Casimir bounds for Fe₁₅ as a pair of 7-rings joined through a linking site

Sites 1, 3, 4, 5, 6, 8, 10, 11, 12, 13, 15 are Fe³⁺ (s = 5/2); sites 2, 7, 9, 14 are Fe²⁺ (s = 2). H = Σ J Sᵢ·Sⱼ over 16 bonds (model values, cm⁻¹):
J = 30 on 1–15, 3–4, 4–5, 5–6, 8–15, 10–11, 11–12, 12–13
J = −4 on 1–2, 1–7, 2–3, 6–7, 8–9, 8–14, 9–10, 13–14
Bound E₀, the lowest of its 2.3×10¹¹ energies, by splitting H into solvable pieces.

Bounds are rounded outwards (lower ones down, upper ones up). Gaps, the slack and its shares come from the printed numbers.

If H is a sum of pieces, E₀ is at least the sum of their lowest eigenvalues. S(A) sums the spins on the sites A, so S(A)² = Σ s(s+1) + 2Σ Sᵢ·Sⱼ. Two such spins of sizes a and b, coupled to c (written a ⊗ b → c), have S(A)·S(B) = [c(c+1) − a(a+1) − b(b+1)]/2. Images are under the 8 symmetries generated by (9 14)(10 13)(11 12), (2 7)(3 6)(4 5) and (1 8)(2 9)(3 10)(4 11)(5 12)(6 13)(7 14).

Minimizing each bond, E₀ ≥ −8×4×2×(5/2) − 8×30×(5/2)×(5/2 + 1) = −2260. That would need S₄·S(3,5) = −2×8.75 = −17.5, below its minimum −15.

A star is a site with some of its neighbours. A linear program shares the couplings among stars:
  15 S₄·S(3,5) ≥ −15×(5/2)×(5 + 1) = −225; likewise S₅·S(4,6), S₁₁·S(10,12) and S₁₂·S(11,13)
  30 S₁₅·S(1,8) ≥ −30×(5/2)×(5 + 1) = −450
  −4 S₁·S₂ ≥ −4×(5/2)×2 = −20; likewise S₁·S₇, S₈·S₉ and S₈·S₁₄
  −4 S₂·S₃ ≥ −4×2×(5/2) = −20; likewise S₆·S₇, S₉·S₁₀ and S₁₃·S₁₄
  15 S₃·S₄ ≥ −15×(5/2)×(5/2 + 1) = −131.25; likewise S₅·S₆, S₁₀·S₁₁ and S₁₂·S₁₃
Pairs in several pieces get their full J: 2×15 = 30 on 3–4, 4–5 (and pairs equivalent by symmetry). So E₀ ≥ −4×225 − 450 − 4×20 − 4×20 − 4×131.25 = −2035.

S(A)², S(B)² and S(A)·S(B) commute, so mixed pieces are solvable too, bonded or not:
  −1.4 S₂·S(1,3,4,5) + 0.35 S(1,3,4,5)² is least at 2 ⊗ 4 → 6: −1.4×8 + 0.35×20 = −4.2 [4 images]
  −1.4 S(1,2)·S(3,4) − 0.55 S(1,2)² + 6.4 S(3,4)² is least at 9/2 ⊗ 0 → 9/2: −1.4×0 − 0.55×24.75 + 6.4×0 = −13.6125 [4 images]
  3.9 S₄·S(2,3,5) + 0.7 S(2,3,5)² is least at 5/2 ⊗ 6 → 7/2: 3.9×(−17.5) + 0.7×42 = −38.85 [4 images]
  −1.5 S₂·S(1,3) + 0.35 S(1,3)² is least at 2 ⊗ 4 → 6: −1.5×8 + 0.35×20 = −5 [4 images]
  −1.1 S₂·S(3,4) + 1.1 S(3,4)² is least at 2 ⊗ 1 → 3: −1.1×2 + 1.1×2 = 0 [4 images]
  10.4 S₄·S(3,5) − 1.05 S(3,5)² is least at 5/2 ⊗ 5 → 5/2: 10.4×(−15) − 1.05×30 = −187.5 [4 images]
  30 S₁₅·S(1,8) ≥ −30×(5/2)×(5 + 1) = −450
Pairs in several pieces get their full J: −1.1 − 1.4 − 1.5 = −4 on 1–2; 2×0.7 − 1.4 = 0 on 1–3, 1–4; 1.4 − 1.1 − 2×1.4 − 1.5 = −4 on 2–3; 3.9 − 1.1 − 2×1.4 = 0 on 2–4; 1.4 − 1.4 = 0 on 2–5; 12.8 + 10.4 + 3.9 + 2.2 + 0.7 = 30 on 3–4; 1.4 + 0.7 − 2.1 = 0 on 3–5; 2×10.4 + 2×3.9 + 2×0.7 = 30 on 4–5 (and pairs equivalent by symmetry). Subtract the squares' s(s+1) terms, 0.6×6 + 63.4×8.75 = 558.35. So E₀ ≥ −4×4.2 − 4×13.6125 − 4×38.85 − 4×5 − 4×187.5 − 450 − 558.35 = −2005.

Any state's mean energy bounds E₀ from above. A collinear state with 3, 5, 10, 12, 15 down frustrates 2–3, 9–10 and gives −8×187.5 − 6×20 + 2×20 = −1580. In a coupled state Sᵢ acts as gᵢS(A) (projection theorem), with g = 1 at first. Joining A to B adds the energy K times the product S(A)·S(B), where K = Σ J gᵢgⱼ over the bonds between them:
  Align S(1,8) to 5: g = 1/2.
  Align S(2,7,9,14) to 8: g = 1/4.
  Align S(3,5) to 5: g = 1/2.
  Align S(4,6) to 5: g = 1/2.
  Align S(10,12) to 5: g = 1/2.
  Align S(11,13) to 5: g = 1/2.
  S(1,8) with S₁₅, 5 ⊗ 5/2 → 5/2: product (8.75 − 30 − 8.75)/2 = −15, K = 2×30×(1/2) = 30, energy −450; g scales by (30 − 15)/8.75 = 12/7 and −5/7.
  S(1,8,15) with S(2,7,9,14), 5/2 ⊗ 8 → 21/2: product (120.75 − 8.75 − 72)/2 = 20, K = −4×4×(1/4)×(6/7) = −24/7, energy −480/7.
  S(3,5) with S(4,6), 5 ⊗ 5 → 0: product (0 − 30 − 30)/2 = −30, K = 3×30×(1/2)×(1/2) = 22.5, energy −675.
  S(10,12) with S(11,13), 5 ⊗ 5 → 0: product (0 − 30 − 30)/2 = −30, K = 3×30×(1/2)×(1/2) = 22.5, energy −675.
So E₀ ≤ −450 − 480/7 − 2×675 = −13080/7, with S = 21/2 carried by S(1,2,7,8,9,14,15).

method | certified E₀ | relative gap to −1905.1
16 bonds | ≥ −2260.0 | 19%
+ 21 stars | ≥ −2035.0 | 6.8%
25 pieces as above | ≥ −2005.0 | 5.2%
best mixed pieces found on pairs, ≤ 6 connected sites, stars or bicliques (0.2 s) | ≥ −2001.7 | 5.1%
SDP, ⟨O†O⟩ ≥ 0 for O linear in the spins (26 moments, <0.1 s) | ≥ −2268.5 | 19%
SDP, O quadratic (957 moments, 2 s) | ≥ −1910.9 | 0.30%
collinear | ≤ −1580.0 | 17%
coupled | ≤ −1868.5 | 1.9%
matrix-product state (80 multiplets kept, S = 21/2, 3 s) | ≤ −1905.1 | 0

Uncertified ⟨Sᵢ·Sⱼ⟩, averaged over images, in the matrix-product state (coupled state in brackets): 4.16 (4.29) on 1–2, −7.47 (−7.50) on 1–15, 2.30 (0.00) on 2–3, −7.84 (−7.50) on 3–4, −6.88 (−7.50) on 4–5. The last split's slack, −1905.1 + 2005 = 99.9, divides among its pieces by how far their means in that state (from unrounded correlations) exceed their minima:
piece | mean | minimum | share with images
−1.4 S(1,2)·S(3,4) − 0.55 S(1,2)² + 6.4 S(3,4)² | −2.1 | −13.6125 | 46%
3.9 S₄·S(2,3,5) + 0.7 S(2,3,5)² | −34.7 | −38.85 | 17%
10.4 S₄·S(3,5) − 1.05 S(3,5)² | −183.9 | −187.5 | 14%
−1.4 S₂·S(1,3,4,5) + 0.35 S(1,3,4,5)² | −2.3 | −4.2 | 8%
−1.5 S₂·S(1,3) + 0.35 S(1,3)² | −3.2 | −5 | 7%
−1.1 S₂·S(3,4) + 1.1 S(3,4)² | 1.6 | 0 | 6%
30 S₁₅·S(1,8) | −448.3 | −450 | 2%